A sum of squares for the ionic Hubbard model on a triangle with a tail

The operator cᵢσ removes an electron of spin σ, with nᵢσ = c†ᵢσcᵢσ and nᵢ = nᵢ↑ + nᵢ↓. Summing over both spins, over all sites and over the bonds 1–2, 1–3, 2–3, 3–4, H = −Σ t(c†ᵢσcⱼσ + h.c.) + Σ U nᵢ↑nᵢ↓ + Σ ε nᵢ. There are N particles. Enclose the lowest eigenvalue E₀ for
  t = −1; U = 2; ε = 2 on site 4 and 0 elsewhere; N = 5

Bounds are rounded outwards (lower ones down, upper ones up). Unless stated otherwise, percentages come from the rounded numbers as printed.

The aim is to write the energy as a constant plus squares A†A, whose means cannot be negative. H is unchanged by complex conjugation, ↑ ↔ ↓ and the site permutation (1 2). Average the ground state over the group that these generate, and write ≃ between operators that then have equal means. Then H ≃ 4n₄↑ + 4c†₁↑c₂↑ + 8c†₁↑c₃↑ + 4c†₃↑c₄↑ + 4n₁↑n₁↓ + 2n₃↑n₃↓ + 2n₄↑n₄↓. Take
  A₁ = 7c₁↑ + 8c₂↑ + 8c₃↑ + 4c₄↑ + 2n₁↓c₁↑ + n₂↓c₂↑ + 2n₃↓c₃↑
    A₁†A₁ = 49n₁↑ + 64n₂↑ + 64n₃↑ + 16n₄↑ + 32n₁↑n₁↓ + 17n₂↑n₂↓ + 36n₃↑n₃↓ + (56c†₁↑c₂↑ + 56c†₁↑c₃↑ + 28c†₁↑c₄↑ + 64c†₂↑c₃↑ + 32c†₂↑c₄↑ + 32c†₃↑c₄↑ + 16n₁↓c†₁↑c₂↑ + 16n₁↓c†₁↑c₃↑ + 8n₁↓c†₁↑c₄↑ + 7n₂↓c†₁↑c₂↑ + 8n₂↓c†₂↑c₃↑ + 4n₂↓c†₂↑c₄↑ + 14n₃↓c†₁↑c₃↑ + 16n₃↓c†₂↑c₃↑ + 8n₃↓c†₃↑c₄↑ + 2n₁↓n₂↓c†₁↑c₂↑ + 4n₁↓n₃↓c†₁↑c₃↑ + 2n₂↓n₃↓c†₂↑c₃↑ + h.c.) ≃ 113n₁↑ + 64n₃↑ + 16n₄↑ + 112c†₁↑c₂↑ + 240c†₁↑c₃↑ + 120c†₁↑c₄↑ + 64c†₃↑c₄↑ + 49n₁↑n₁↓ + 36n₃↑n₃↓ + 46n₁↑c†₁↓c₂↓ + 48n₁↑c†₁↓c₃↓ + 24n₁↑c†₁↓c₄↓ + 60n₃↑c†₁↓c₃↓ + 16n₃↑c†₃↓c₄↓ + 4n₁↑n₂↑c†₁↓c₂↓ + 12n₁↑n₃↑c†₁↓c₃↓
  A₂ = c†₁↑ + 2c†₂↑ − n₁↓c†₁↑ − 2n₂↓c†₂↑
    A₂†A₂ = 5 − n₁↑ − n₁↓ − 4n₂↑ − 4n₂↓ + n₁↑n₁↓ + 4n₂↑n₂↓ − (2c†₁↑c₂↑ − 2n₁↓c†₁↑c₂↑ − 2n₂↓c†₁↑c₂↑ + 2n₁↓n₂↓c†₁↑c₂↑ + h.c.) ≃ 5 − 10n₁↑ − 4c†₁↑c₂↑ + 5n₁↑n₁↓ + 8n₁↑c†₁↓c₂↓ − 4n₁↑n₂↑c†₁↓c₂↓
  A₃ = 9c†₁↑ − 4c†₂↑ − 10c†₃↑ + 4c†₄↑ + n₂↓c†₂↑ + 2n₃↓c†₃↑
    A₃†A₃ = 213 − 81n₁↑ − 16n₂↑ − 7n₂↓ − 100n₃↑ − 36n₃↓ − 16n₄↑ + 7n₂↑n₂↓ + 36n₃↑n₃↓ + (36c†₁↑c₂↑ + 90c†₁↑c₃↑ − 36c†₁↑c₄↑ − 40c†₂↑c₃↑ + 16c†₂↑c₄↑ + 40c†₃↑c₄↑ − 9n₂↓c†₁↑c₂↑ + 10n₂↓c†₂↑c₃↑ − 4n₂↓c†₂↑c₄↑ − 18n₃↓c†₁↑c₃↑ + 8n₃↓c†₂↑c₃↑ − 8n₃↓c†₃↑c₄↑ − 2n₂↓n₃↓c†₂↑c₃↑ + h.c.) ≃ 213 − 104n₁↑ − 136n₃↑ − 16n₄↑ + 72c†₁↑c₂↑ + 100c†₁↑c₃↑ − 40c†₁↑c₄↑ + 80c†₃↑c₄↑ + 7n₁↑n₁↓ + 36n₃↑n₃↓ − 18n₁↑c†₁↓c₂↓ + 20n₁↑c†₁↓c₃↓ − 8n₁↑c†₁↓c₄↓ − 20n₃↑c†₁↓c₃↓ − 16n₃↑c†₃↓c₄↓ − 4n₁↑n₃↑c†₁↓c₃↓
  A₄ = n₂↓ − n₃↑ (a G condition, as squares of one-body operators are called)
    A₄² = n₂↓ + n₃↑ − 2n₂↓n₃↑ ≃ n₁↑ + n₃↑ − 2n₁↑n₃↓
  A₅ = 9c†₁↑c†₁↓ − 2c†₁↑c†₃↓ (a Q condition, as squares of pairs c†c† are called)
    A₅†A₅ = 85 − 85n₁↑ − 81n₁↓ − 4n₃↓ + 81n₁↑n₁↓ + 4n₁↑n₃↓ + (18c†₁↓c₃↓ − 18n₁↑c†₁↓c₃↓ + h.c.) ≃ 85 − 166n₁↑ − 4n₃↑ + 36c†₁↑c₃↑ + 81n₁↑n₁↓ + 4n₁↑n₃↓ − 36n₁↑c†₁↓c₃↓
  (Σn − 5) ≃ −5 + 4n₁↑ + 2n₃↑ + 2n₄↑, whose mean is 0
Let W = A₁†A₁ + A₂†A₂ + 3A₃†A₃ + 4A₄² + 3A₅†A₅ + 176(Σn − 5), and compare it with the energy term by term:
operator | coefficient in W | in 80H
c†₁↑c₂↑ | 112 − 4 + 3·72 = 324 | 320
c†₁↑c₃↑ | 240 + 3·100 + 3·36 = 648 | 640
c†₃↑c₄↑ | 64 + 3·80 = 304 | 320
n₁↑n₁↓ | 49 + 5 + 3·7 + 3·81 = 318 | 320
n₃↑n₃↓ | 36 + 3·36 = 144 | 160
n₄↑n₄↓ | 0 | 160
n₄↑ | 16 + 3·(−16) + 176·2 = 320 | 320
n₁↑ | 113 − 10 + 3·(−104) + 4 + 3·(−166) + 176·4 = 1 | 0
c†₁↑c₄↑ | 120 + 3·(−40) = 0 | 0
n₁↑c†₁↓c₂↓ | 46 + 8 + 3·(−18) = 0 | 0
n₃↑c†₁↓c₃↓ | 60 + 3·(−20) = 0 | 0
n₃↑ | 64 + 3·(−136) + 4 + 3·(−4) + 176·2 = 0 | 0
n₁↑c†₁↓c₃↓ | 48 + 3·20 + 3·(−36) = 0 | 0
n₁↑c†₁↓c₄↓ | 24 + 3·(−8) = 0 | 0
n₃↑c†₃↓c₄↓ | 16 + 3·(−16) = −32 | 0
n₁↑n₂↑c†₁↓c₂↓ | 4 − 4 = 0 | 0
n₁↑n₃↑c†₁↓c₃↓ | 12 + 3·(−4) = 0 | 0
n₁↑n₃↓ | 4·(−2) + 3·4 = 4 | 0
1 | 5 + 3·213 + 3·85 + 176·(−5) = 19 | 0
So 80H ≃ W − 19 − n₁↑ − 4c†₁↑c₂↑ − 8c†₁↑c₃↑ + 16c†₃↑c₄↑ + 2n₁↑n₁↓ − 4n₁↑n₃↓ + 16n₃↑n₃↓ + 160n₄↑n₄↓ + 32n₃↑c†₃↓c₄↓. As ⟨W⟩ ≥ 0 and products of n's have means in [0, 1] and the other terms in [−½, ½], E₀ ≥ (−19 − 1 − 2 − 4 − 8 − 4 − 16)/80 = −0.675.

For an upper bound, take the state (unnormalized; a ket lists its sites' occupations 0, ↑, ↓ or 2, and its own creation operators stand in the order of those sites, ↑ before ↓):
  2|22↑0⟩ − 3|220↑⟩ + 2|2↑20⟩ + 4|2↑↓↑⟩ − 3|2↓↑↑⟩ − 2|202↑⟩ + 2|↑220⟩ + 4|↑2↓↑⟩ + 3|↑↓2↑⟩ − 3|↓2↑↑⟩ − 3|↓↑2↑⟩ − 2|022↑⟩ on sites 1, 2, 3 and 4, with ⟨c†₁↑c₂↑⟩ = −21/97, ⟨c†₁↓c₂↓⟩ = −32/97, ⟨c†₁↑c₃↑⟩ = ⟨c†₂↑c₃↑⟩ = −29/97, ⟨c†₁↓c₃↓⟩ = ⟨c†₂↓c₃↓⟩ = −31/97, ⟨c†₃↑c₄↑⟩ = −22/97, ⟨c†₃↓c₄↓⟩ = ⟨n₄↑n₄↓⟩ = ⟨n₄↓⟩ = 0, ⟨n₁↑n₁↓⟩ = ⟨n₂↑n₂↓⟩ = 46/97, ⟨n₃↑n₃↓⟩ = 34/97, ⟨n₄↑⟩ = 85/97
This gives 2·(−21/97) + 2·(−32/97) + 4·(−29/97) + 4·(−31/97) + 2·(−22/97) = −390/97 from the hopping, 4·(46/97) + 2·(34/97) = 252/97 from the interaction and 2·(85/97) = 170/97 from the site terms. So ⟨H⟩ = 32/97 ≤ 0.3299.

Hence −0.675 ≤ E₀ ≤ 0.3299, a gap of 25% of the energy that the trial state gains by hopping (4.021). Numerically (uncertified) E₀ ≈ 0.0983, so the lower bound has 77% of the slack. Of the unrounded lower bound's slack in the ground state, in shares rounded to add up, the squares in turn hold 8%, under 1%, 12%, 3%, 10%, and the leftover terms 67%.